Pairing of 13 active neutrons in the orbits above ²⁰⁸Pb: quasi-spin bounds

Above a frozen core, the model keeps seven levels (g9/2, i11/2, j15/2, d5/2, s1/2, g7/2, d3/2) at ε = 0, 0.8, 1.4, 1.6, 2, 2.5, 2.6 MeV, with room for 5, 6, 8, 3, 1, 4, 2 time-reversed pairs. Of the 13 neutrons, one in i11/2 stays unpaired (seniority 1), and its fixed energy 0.8 is left out. With p_j pairs in level j, and S₊ = Σ S_j₊ creating a pair in any state,
H = 1.6 p₂ + 2.8 p₃ + 3.2 p₄ + 4 p₅ + 5 p₆ + 5.2 p₇ − G S₊S₋, G = 0.5 MeV.
Bound the lowest energy E in this sector.

Bounds are rounded outwards (lower ones down, upper ones up), and the terms that go into them to the safe side. Gaps come from the printed numbers, unless stated otherwise.

Blocking leaves Ω = 5, 5, 8, 3, 1, 4, 2 places for 6 pairs. The levels are quasi-spins 5/2, 5/2, 4, 3/2, 1/2, 2, 1, with S_j₊S_j₋ = p_j(Ω_j − p_j + 1). The Fermi sea p = (5, 1, 0, 0, 0, 0, 0) gives E ≤ 1.6 − 0.5·(5·1 + 1·5) = −3.4. The total quasi-spin is ≤ 14, so its Casimir gives S₊S₋ ≤ 6·23 = 138 and E ≥ 1.6 − 0.5·138 = −67.4. The state φ that attains 138 fills each level to 3/14, and has energy (3/14)·74.4 − 69 ≤ −53.0.

Cauchy–Schwarz. With weights w = 0.175, 0.175, 0.264, 0.127, 0.04, 0.147, 0.072 of sum 1, S₊S₋ ≤ Σ S_j₊S_j₋/w_j, so H ≥ Σ f_j(p_j) with convex f_j:
f₁ = −(0.5/0.175) p(6 − p), increments −14.3, −8.6, −2.9, 2.9, 8.6
f₂ = 1.6 p − (0.5/0.175) p(6 − p), increments −12.7, −7.0, −1.3, 4.5, 10.2
f₃ = 2.8 p − (0.5/0.264) p(9 − p), increments −12.4, −8.6, −4.8, −1.0, 2.8, 6.6, 10.4, 14.2
f₄ = 3.2 p − (0.5/0.127) p(4 − p), increments −8.6, −0.7, 7.1
f₅ = 4 p − (0.5/0.04) p(2 − p), increments −8.5
f₆ = 5 p − (0.5/0.147) p(5 − p), increments −8.6, −1.8, 5.0, 11.8
f₇ = 5.2 p − (0.5/0.072) p(3 − p), increments −8.7, 5.2
The 6 smallest increments end at −8.6 (next: −8.6) and give p = (1, 1, 1, 1, 0, 1, 1), so E ≥ −14.29 − 12.69 − 12.36 − 8.62 + 0 − 8.61 − 8.69 ≥ −65.3.

Pair vibrations (RPA). Close the lowest level, with five pairs and energy 0. Let b = S_j₋/√Ω_j above and S_j₊/√Ω_j below. Then b†b is at most the number of excitations and [b, b†] ≤ 1, so Bogoliubov's sum of squares for true bosons, if stable, still bounds H from below. Give the bosons the coupling 0.051, and bound the other 0.449 of G by the Casimir. The modes solve
5/z + 5/(1.6 − z) + 8/(2.8 − z) + 3/(3.2 − z) + 1/(4 − z) + 4/(5 − z) + 2/(5.2 − z) = 1/0.051.
At z = 0.83 the left side is at most 6.025 + 6.494 + 4.061 + 1.266 + 0.316 + 0.960 + 0.458 < 1/0.051, so this chemical potential is stable, and the root below that is ≤ 0.63. Its shift from the closed level gives the zero-point energy, and the extra pair counts at the chemical potential, so E ≥ 0 + 0.83 − (0.63 − 0) − 0.449·138 ≥ −61.8.

Two-level pieces. Write H as a sum of six pieces, each with one step of the spectrum and a share of G, so that E is at least the sum of their minima. With q pairs above level k, a piece is tridiagonal in q, for two quasi-spins that Perron–Frobenius makes maximal.
k | piece | quasi-spins | q | lowest ≥
1 | 1.6 q − 0.165 S₊S₋ | 5/2, 23/2 | 1 to 6 | −15.337
2 | 1.2 q − 0.14 S₊S₋ | 5, 9 | 0 to 6 | −15.124
3 | 0.4 q − 0.04 S₊S₋ | 9, 5 | 0 to 6 | −4.812
4 | 0.8 q − 0.07 S₊S₋ | 21/2, 7/2 | 0 to 6 | −8.722
5 | 1 q − 0.08 S₊S₋ | 11, 3 | 0 to 6 | −10.066
6 | 0.2 q − 0.005 S₊S₋ | 13, 1 | 0 to 2 | −0.653
Piece 1 has diagonal (−3.02, −5.38, −7.08, −8.12, −8.5, −8.22) and off-diagonal −0.165·(√220, √504, √720, √760, √540). Shifted by 15.337, its pivots are 12.3, 9.47, 6.81, 4.34, 2.07, 0.0048 > 0.
Piece 2 has diagonal (−4.2, −5.52, −6.28, −6.48, −6.12, −5.2, −3.72) and off-diagonal −0.14·(√540, √1020, √1344, √1440, √1260, √780). Shifted by 15.124, its pivots are 10.9, 8.64, 6.53, 4.61, 2.88, 1.35, 0.086 > 0.
Piece 6 has diagonal (−0.63, −0.36, −0.07) and off-diagonal −0.005·(√252, √220). Shifted by 0.653, its pivots are 0.0230, 0.0191, 0.29 > 0.
Summing all six, E ≥ −54.72.

Barta. No off-diagonal element of H is positive, so E is at least the least local energy Hψ/ψ of any ψ > 0. With the amplitude Π x_j^p_j on each placement of the 6 pairs, Hψ/ψ = Σ 2ε_j p_j − G[6 + (Σ p_j/x_j)(Σ (Ω_j − p_j) x_j)]. For x = 1, 0.8786, 0.8053, 0.7834, 0.7427, 0.6982, 0.6899, the five lowest of the 601 fillings p and the highest are
(0, 0, 6, 0, 0, 0, 0): 16.8 − 0.5·(6 + 7.4507·18.2691) ≥ −54.259
(0, 0, 3, 3, 0, 0, 0): 18 − 0.5·(6 + 7.5548·18.3348) ≥ −54.258
(0, 0, 5, 1, 0, 0, 0): 17.2 − 0.5·(6 + 7.4854·18.291) ≥ −54.258
(0, 0, 4, 2, 0, 0, 0): 17.6 − 0.5·(6 + 7.5201·18.3129) ≥ −54.258
(0, 0, 2, 3, 1, 0, 0): 19.2 − 0.5·(6 + 7.65945·18.3974) ≥ −54.257
(3, 0, 0, 0, 0, 1, 2): 15.4 − 0.5·(6 + 7.331226·18.0229) ≥ −53.665
So E ≥ −54.259.

The projected BCS state (S₁₊ + 0.88 S₂₊ + 0.81 S₃₊ + 0.79 S₄₊ + 0.75 S₅₊ + 0.7 S₆₊ + 0.69 S₇₊)⁶|blocked⟩/6! has a squared norm of about 41183, the t⁶ coefficient of (1 + t)⁵ (1 + 0.7744 t)⁵ (1 + 0.6561 t)⁸ (1 + 0.6241 t)³ (1 + 0.5625 t) (1 + 0.49 t)⁴ (1 + 0.4761 t)². It has ⟨p⟩ ≈ 1.44, 1.18, 1.65, 0.594, 0.181, 0.645, 0.315 and, from unrounded values, Σ 2ε_j⟨p_j⟩ ≤ 13.9922 and ⟨S₊S₋⟩ ≥ 136.068, so E ≤ 13.9922 − 0.5·136.068 ≤ −54.041. Barta's least and greatest local energies Hψ/ψ for a converged ψ > 0 (601 components, 40 ms) give −54.043 ≤ E ≤ −54.042, with ⟨p⟩ ≈ 1.44, 1.19, 1.65, 0.591, 0.180, 0.642, 0.314. That upper bound is a gain of 50.642 MeV on the sea, of which this projected state misses 0.0020%.

The column G = 0.5 gives the gap from each lower bound above to −54.042, as a share of that gain. The other two use their own gains, and retuned, unrounded bounds.
method | G = 0.125 | G = 0.5 | G = 2 | time
Casimir | 188% | 26% | 5.8% | <1 ms
Cauchy–Schwarz | 35% | 22% | 21% | 0.1 s
bosons | 86% | 15% | 3.5% | 0.2 s
two-level pieces | 30% | 1.3% | 0.071% | 0.2 s
Barta | 15% | 0.43% | 0.022% | 60 ms